Delsarte–Yudin bounds for 37 axes on ℝP³ with the frame potential (1 − r²)⁸

N = 37 undirected axes in ℝ⁴ act as classical particles. Two at an angle θ have the distance r = sin θ. (As unit quaternions they are orientations of a rigid body, and θ is half the rotation angle.) The energy E sums (1 − r²)⁸ over all 666 pairs, and E₀ is its minimum.

Bounds are rounded outwards (lower ones down, upper ones up). Gaps come from the printed bounds, and shares of the gap are rounded so that they add up.

With t = cos²θ, a pair has f(t) = t⁸. The zonal polynomials of ℝP³ are P₁ = (4t − 1)/3, P₂ = (16t² − 12t + 1)/5, P₃ = (64t³ − 80t² + 24t − 1)/7, P₄ = (256t⁴ − 448t³ + 240t² − 40t + 1)/9, P₅ = (1024t⁵ − 2304t⁴ + 1792t³ − 560t² + 60t − 1)/11, … By the addition theorem, each structure factor S_k = 1 + (2/37) Σ_pairs P_k(t) is a sum of squares. For h = Σ c_k P_k,
E = 684.5 c₀ − 18.5 h(1) + Σ_pairs (f − h) + 18.5 Σ_(k≥1) c_k S_k,
so E₀ ≥ 684.5 c₀ − 18.5 h(1) if h ≤ f and c₁, c₂, … ≥ 0.

Where should h touch f? The uniform moments are ⟨t^j⟩ = 1/4, 1/8, 5/64, 7/128, 21/512, … If S₁ to S_m vanished, a particle's 36 partners would have Σ t^j = 37⟨t^j⟩ − 1 = 33/4, 29/8, 121/64, 131/128, 265/512, … up to j = m. Rule m, the Gauss or Radau quadrature for these sums, puts w partners at each root t of a polynomial. As f's derivatives are nonnegative, its Hermite interpolant there is an h ≤ f. Each has c_k ≥ 0, and proves E₀ ≥ 18.5 Σ w f. The last column is the rule's own 1 + Σ w P_(m+1)(t), which no real configuration can make negative. All entries are calculated from the unrounded t and w.
m | polynomial | t (w) | f(t) | lower bound | S_(m+1)
1 | 48t − 11 | 0.229 (36) | 7.607×10⁻⁶ | 0.005 | −5.6
2 | t(66t − 29) | 0 (17.22), 0.439 (18.78) | 0, 0.001389 | 0.48 | −2.7
3 | 432t² − 264t + 17 | 0.073 (23.92), 0.538 (12.08) | 8.198×10⁻¹⁰, 0.007015 | 1.568 | −0.30
4 | t(272t² − 176t + 15) | 0 (4.93), 0.101 (19.58), 0.546 (11.49) | 0, 1.082×10⁻⁸, 0.007907 | 1.680 | 3.8
At m = 5, 128t³ + 400t² − 288t + 19 has a root outside (0, 1). Rule 4 has S₆ = 0.36, S₇ = −0.65, S₈ = 2.2, S₉ = 0.56, S₁₀ = 2.2.

For an explicit h of degree 4, round the nodes to 0, 0.1, 0.1, 0.55, 0.55 (doubled where h is tangent). Calculated unrounded and shown to 6 decimals (or to one digit where that would give 0), f's divided differences are
order 0: 0, 1×10⁻⁸, 1×10⁻⁸, 0.008373, 0.008373
order 1: 1×10⁻⁷, 0.000001, 0.018608, 0.121795
order 2: 0.000007, 0.041348, 0.229305
order 3: 0.075166, 0.417682
order 4: 0.622756
h = (1×10⁻⁷)t + 0.000007t(t − 0.1) + 0.075166t(t − 0.1)² + 0.622756t(t − 0.1)²(t − 0.55)
= −0.002674t + 0.059705t² − 0.391901t³ + 0.622756t⁴
= 0.010234 + 0.070587 P₁ + 0.108835 P₂ + 0.076335 P₃ + 0.021894 P₄.
Here f − h = t(t − 0.1)²(t − 0.55)² f⁽⁵⁾(ξ)/120 ≥ 0, h(1) = 0.287885 and E₀ ≥ 1.67.

Rule 4 violates S₇ ≥ 0. Linear programs go further, with h ≤ f proved in interval arithmetic.
degree | k > 4 held at S_k ≈ 0 | nearest shells t (w) with w ≥ 0.01, uncertified | lower bound | next S_k ≤ −0.002 (k ≤ 18) | seconds
7 | 7 | 0.034 (11.49), 0.125 (13.12), 0.547 (11.39) | 1.691 | – | 0.07

The best of 1000 numerical descents has, numerically, 23 kinds of site, with t from 9×10⁻⁵ to 0.619. Its verified energy gives 1.691 ≤ E₀ ≤ 1.936. Relative to the upper bound, the gap is 100% at degree 1, 75% at 2, 19% at 3, 13% at 4 and 13% at 7.

Of the remaining gap of 0.245, Σ (f − h) supplies 25.9% (all shares are uncertified, and from unrounded values). Here the trial's pairs are assigned to the relaxed optimum's nearest shell in t:
r | partners, relaxed | partners, trial | share of gap
0.673 | 11.4 | 11.08 | 22.0%
0.936 | 13.1 | 13.41 | 3.5%
0.983 | 11.5 | 11.51 | 0.4%
The S_k supply 74.1%. Forbidding P_k at degree 7 adds the last column to the relative gap. A 0 means zero within the solvers' tolerance.
k | c_k | relaxed S_k | trial S_k | share of gap | loss
1 | 0.0734 | 0 | 0.0063 | 3.5% | 87%
2 | 0.113 | 0 | 0.013 | 10.8% | 85%
3 | 0.0817 | 0 | 0.033 | 20.5% | 62%
4 | 0.0255 | 0 | 0.20 | 38.0% | 0.78%
5 | 0 | 3.8 | 3.2 | 0% | 0
6 | 0 | 0.090 | 0.51 | 0% | 0
7 | 0.00110 | 0 | 0.16 | 1.3% | 0.56%

No slack term can exceed the gap, so a ground state has every r ≥ 0.31 (by interval bounds on the last f − h; the trial's least is 0.617) and S₁ ≤ 0.245/(18.5c₁) ≤ 0.19.